Ground-state energy in 6 dimensions of matter with the Gaussian core exp(−3r²)

Identical classical particles lie in 6 dimensions at mean density 1, with the pair energy v(r) = exp(−3r²). Bound e₀, the infimum of the energy per particle e over all periodic configurations, with any cell and any number of particles in it.

Bounds are rounded outwards (lower ones down, upper ones up). Gaps come from the printed bounds.

Write v = s + w with s ≥ 0 and ŵ ≥ 0. This Gaussian has v̂(0) = (π/3)³ = 1.148, more than v(0) = 1, so take w = v and s = 0. Poisson summation gives
e = b + ½ Σ n s(r) + ½ Σ m ŵ(k),
where n is the mean number of partners at distance r, m ≥ 0 is the Bragg intensity at |k| > 0 (1 for each reciprocal vector of a lattice), and transforms use exp(−2πik·x). Both sums are nonnegative, as in Onsager's argument, so e₀ ≥ b = [ŵ(0) − w(0)]/2 ≈ (1.148381 − 1)/2, which rounds down to 0.074190.

The lowest six of 8 crystals, with the nonzero sum taken over all shells and its tail bounded:
crystal | first two r (n) | first two k (m) | ½ Σ m ŵ | e, at most
E₆* | 1.265 (54), 1.55 (72) | 1.29 (72), 1.825 (270) | 0.17530 | 0.24949
E₆ | 1.29 (72), 1.825 (270) | 1.265 (54), 1.55 (72) | 0.175613 | 0.24981
D₆⁺ | 1.225 (32), 1.414 (60) | 1.225 (32), 1.414 (60) | 0.181354 | 0.25555
D₆* | 1.122 (12), 1.375 (64) | 1.26 (60), 1.782 (252) | 0.19012 | 0.26431
D₆ | 1.26 (60), 1.782 (252) | 1.122 (12), 1.375 (64) | 0.19159 | 0.26578
A₆* | 1.089 (14), 1.406 (42) | 1.203 (42), 1.701 (210) | 0.21616 | 0.29035

The sums can't both be small. For any radial Schwartz function g, Σ n g(r) − Σ m ĝ(k) = ĝ(0) − g(0), so g ≤ s and ĝ ≥ −ŵ give Cohn and Kumar's bound e₀ ≥ b + [ĝ(0) − g(0)]/2. One shell, the same in r and k, satisfies this identity for every cubic in x = πr² times e⁻ˣ if 2x² − 15x + 20 = 0 and n = m = eˣ/((2/3)x − 1). The larger root is x = 5.766, so r = 1.3547 and n = 112.2. A cubic can thus gain at most (112.2/2)(0 + 0.002741), which rounds up to 0.154. With x = πr² and y = πk², the transform takes x, x², x³ times e⁻ˣ to 3 − y, 12 − 8y + y², 60 − 60y + 15y² − y³ times e⁻ʸ. So
g = (−0.619 + 0.0346x + 0.0449x² − 0.00562x³) e⁻ˣ has
ĝ = (−0.3136 − 0.0566y − 0.0394y² + 0.00562y³) e⁻ʸ.
Interval arithmetic proves both inequalities for this pair, which gains 0.1527: e₀ ≥ 0.226.

Optimized polynomials, verified in the same way. Gaps are relative to the upper bound. The shells (uncertified) are the first with a weight over 0.001 in the relaxed optimum, the cheapest n, m ≥ 0 that obey Poisson's formula to that degree. No configuration need have them.
degree | r (n) | k (m) | lower bound | gap | seconds
3 | 1.355 (112) | 1.355 (112) | 0.2280 | 8.6% | 0.04
7 | 1.321 (89), 2 (670) | 1.321 (89), 2 (670) | 0.2390 | 4.2% | 0.06
11 | 1.316 (86.1), 1.957 (518) | 1.316 (86.1), 1.957 (518) | 0.24041 | 3.6% | 0.08
19 | 1.315 (85.3), 1.943 (470) | 1.315 (85.3), 1.943 (470) | 0.24078 | 3.5% | 0.1
31 | 1.315 (85.3), 1.942 (467) | 1.315 (85.3), 1.942 (467) | 0.24080 | 3.5% | 0.2
So 0.24080 ≤ e₀ ≤ 0.24949.

On the E₆* crystal, the slack n (s − g)/2 or m (ŵ + ĝ)/2 of the last g is shared as 19.4% at r = 1.265, 54.2% at r = 1.55, 1.6% at r = 2.001, 5.9% at k = 1.29, 13.1% at k = 1.825, 2.9% at k = 2.235 and 2.9% farther out.

With the g of degree 31, Σ n (s − g) is at most twice the gap of 0.00869 in any configuration at least as good as the best crystal here. For r ≤ 1.05, s − g ≥ 0.0054, so a particle averages at most 3.3 partners there, where an ideal gas has 6.9.